Sharing the kinetic energy among the terms of the potential −0.25/√r + 4 ln r + r²

In the continuum in three dimensions, H = −∇² + V(r) (ħ = 1, mass ½), with V(r) = −0.25/√r + 4 ln r + r². Bound the lowest level E for ℓ = 0, ℓ = 2 and ℓ = 4 by splitting H into three one-term problems. Errors, in brackets, are relative to the kinetic energy.

Bounds are rounded outwards (lower ones down, upper ones up), and the scaled levels ε are rounded down. Errors come from the printed numbers.

Give each term a share x of T = −∇². The lowest level of a sum is at least the sum of the lowest levels, which by scaling are 0.25^(4/3) ε/x^(1/3) for −0.25/√r, 4[ε − ½ ln(4/x)] for 4 ln r and √x ε for r². Each ε is the level for coefficients of unit size. It depends on λ, where the centrifugal term is (λ² − ¼)/r². For r², ε = 2 + 2λ. Validated node counts bound ε from below in the other cases. The best shares make ⟨T⟩ equal in the pieces' own ground states. Next, λ²/r² can have its own shares y, so that a piece's kinetic part is proportional to x(−d²/dr² − 1/(4r²)) + yλ²/r², and its own λ is λ√(y/x). The best y make the pieces agree on ⟨1/r²⟩ too. Moments are uncertified, as is a piece's slack, which is its energy in the true state minus its lowest level. Errors are measured from the middle of the true level's interval.

For ℓ = 0, λ = 0.5, and the true level has 2.0630399 < E < 2.0630400, ⟨T⟩ ≈ 2.88 and ⟨1/r²⟩ ≈ 4.44. With ε = −0.438042, 1.04433 and 3, equal shares give −0.099 − 0.792 + 1.732, or E ≥ 0.84 (42%), and ⟨T⟩ ≈ 0.0995, 6.00 and 2.60. Shares 0.0268, 0.6982 and 0.275 give −0.2305 + 0.6862 + 1.5732, or E ≥ 2.028 (1.2%), with ⟨T⟩ ≈ 2.87, 2.86 and 2.86, and ⟨1/r²⟩ ≈ 5.08, 4.66 and 3.81. With both kinds of share:
term | x | y | own λ | ε | level | ⟨1/r²⟩ | share of slack
−0.25/√r | 0.022 | 0.0343 | 0.62432 | −0.408529 | −0.2296 | 4.46 | 5%
4 ln r | 0.658 | 0.7637 | 0.53866 | 1.07529 | 0.6915 | 4.45 | 34%
r² | 0.32 | 0.202 | 0.39726 | 2.79451 | 1.5808 | 4.45 | 61%
This sums to E ≥ 2.042 (0.73%), so y removes 40% of the error. The radial function exp(−½(r/b)²) has ⟨H⟩ ≈ 1.5/b² − 0.255691/√b + 0.0729799 + 4 ln b + 1.5b². At b = 0.724 that is 2.8616 − 0.3005 − 1.2189 + 0.7863, so E ≤ 2.129 (2.3%). The radial function exp(−½(r/b)^1.6) has ⟨H⟩ ≈ 0.977965647/b² − 0.23332327/√b + 0.84710018 + 4 ln b + 2.361281167b². At b = 0.583 that is 2.87730891 − 0.30557919 − 1.31117219 + 0.80257349, so E ≤ 2.063132 (0.0032%).

For ℓ = 2, λ = 2.5, and the true level has 8.699288 < E < 8.699289, ⟨T⟩ ≈ 4.68 and ⟨1/r²⟩ ≈ 0.554. With ε = −0.221506, 2.0133 and 7, equal shares give −0.050 + 3.083 + 4.041, or E ≥ 7.07 (35%), and ⟨T⟩ ≈ 0.0503, 6.00 and 6.06. Shares 0.0111, 0.428 and 0.5609 give −0.1564 + 3.5833 + 5.2425, or E ≥ 8.669 (0.65%), with ⟨T⟩ ≈ 4.70, 4.67 and 4.67, and ⟨1/r²⟩ ≈ 0.602, 0.581 and 0.534. With both kinds of share:
term | x | y | own λ | ε | level | ⟨1/r²⟩
−0.25/√r | 0.0063 | 0.0127 | 3.5495 | −0.182544 | −0.15566 | 0.557
4 ln r | 0.31 | 0.468 | 3.0717 | 2.17697 | 3.59293 | 0.555
r² | 0.6837 | 0.5193 | 2.1788 | 6.35759 | 5.25685 | 0.555
This sums to E ≥ 8.6941 (0.11%), so y removes 83% of the error. The radial function r² exp(−½(r/b)^1.8) has ⟨H⟩ ≈ 2.6757636/b² − 0.1800187/√b + 2.720172 + 4 ln b + 4.590975b². At b = 0.756 that is 4.681706 − 0.207041 + 1.601316 + 2.623907, so E ≤ 8.69989 (0.013%).

For ℓ = 4, λ = 4.5, and the true level has 13.857207 < E < 13.857208, ⟨T⟩ ≈ 6.62 and ⟨1/r²⟩ ≈ 0.272. With ε = −0.159171, 2.49711 and 11, equal shares give −0.036 + 5.019 + 6.351, or E ≥ 11.33 (38%), and ⟨T⟩ ≈ 0.0362, 6.00 and 9.53. Shares 0.0067, 0.302 and 0.6913 give −0.1330 + 4.8212 + 9.1459, or E ≥ 13.834 (0.35%), with ⟨T⟩ ≈ 6.62, 6.62 and 6.61, and ⟨1/r²⟩ ≈ 0.287, 0.282 and 0.267. With both kinds of share:
term | x | y | own λ | ε | level | ⟨1/r²⟩
−0.25/√r | 0.0033 | 0.00735 | 6.7158 | −0.125217 | −0.13246 | 0.272
4 ln r | 0.2 | 0.323 | 5.7187 | 2.70723 | 4.83746 | 0.272
r² | 0.7967 | 0.66965 | 4.1256 | 10.2512 | 9.15002 | 0.272
This sums to E ≥ 13.8550 (0.033%), so y removes 90% of the error. The radial function r⁴ exp(−½(r/b)^1.8) has ⟨H⟩ ≈ 4.0162874/b² − 0.155862/√b + 3.8357 + 4 ln b + 7.545884b². At b = 0.779 that is 6.618352 − 0.176592 + 2.836723 + 4.579152, so E ≤ 13.85764 (0.0065%).